Gap of a frustration-free condensate with 4 modes

N bosons with annihilators a, b, c, d have the Hamiltonian H/N, where H = B₁†B₁ + B₂†B₂ + B₃†B₃ + B₄†B₄ + B₅†B₅ + B₆†B₆ + B₇†B₇ and
B₁ = ab − ac
B₂ = ab − ad
B₃ = ab − bd
B₄ = ac − bd
B₅ = b² − c²
B₆ = b² − d²
B₇ = bd − c²
Bound the least nonzero level Δ as N → ∞.

All bounds are rounded outwards (lower ones down, upper ones up). The percentage width comes from the printed bounds.

H is a sum of positive terms hᵢⱼ, one for each pair of particles. On monomials in the creation operators it acts by differentiation, and is an integer matrix. Two particles: H = [[3,−1,−1,0,−1,0,0], [−1,2,0,0,−1,0,0], [−1,0,1,0,0,0,0], [0,0,0,4,0,−2,−2], [−1,−1,0,0,3,−2,0], [0,0,0,−2,−1,4,0], [0,0,0,−2,0,0,2]] on ab,ac,ad,b²,bd,c²,d²; and H = 0 on any other pair. So a pair term has norm at most 6.728.

Upper bounds. A condensate φ on which every B vanishes has zero energy. Move one boson to an eigenvector of the weighted sum of ∇B∇Bᵀ/|φ|². That state is an eigenstate of H/N up to an error of order 1/√N, so each nonzero eigenvalue x is at least Δ. For example, by amplitudes a:b:c:d,
1:0:0:0 has [[0,0,0,0], [0,3,−1,−1], [0,−1,2,0], [0,−1,0,1]], x(x³ − 6x² + 9x − 3) = 0, so Δ ≤ 0.4680.
1:1:1:1 has [[2,−1,1,−2], [−1,12,−8,−3], [1,−8,10,−3], [−2,−3,−3,8]]/4, x(8x³ − 64x² + 134x − 53) = 0, so Δ ≤ 0.5133.

Lower bounds. H² sums products of pair terms that coincide (≥ 0), share one particle (T) or are disjoint (R ≥ 0). If T + tR ≥ κH for n particles and some fixed t, averaging over the n-subsets of N particles gives T + tR(n − 3)/(N − 3) ≥ κH(N − 2)/(n − 2). For large N the left side is at most H², so Δ ≥ κ/(n − 2).

Lower bounds on Δ as n grows. Knabe's version uses only the n-particle gap ε and the pair term's norm, and the other columns are κ/(n − 2):
n | largest matrix | gap ε of H ≥ | Knabe (ε − 6.728)/(n − 2) | t = 0 | t = 1 | t = 100 | seconds
3 | 19 | 0.3501 | none | fails (≈ −1.9) | fails (≈ −1.9) | fails (≈ −1.9) | 0.02
4 | 34 | 1.034 | none | fails (≈ −1.1) | fails (≈ −0.52) | 0.145 | 0.03
5 | 55 | 1.347 | none | fails (≈ −0.45) | fails (≈ −0.19) | 0.371 | 0.04
7 | 119 | 2.099 | none | fails (≈ −0.19) | 0.0447 | 0.446 | 0.07
10 | 285 | 3.525 | none | fails (≈ −0.062) | 0.209 | 0.4622 | 0.4

So 0.4622 ≤ Δ ≤ 0.4680, a width of 1.2% of the upper bound. A worst state (uncertified) at n = 10, t = 100 has mean composition 90:2:1:7%, against 100:0:0:0% for the best condensate above.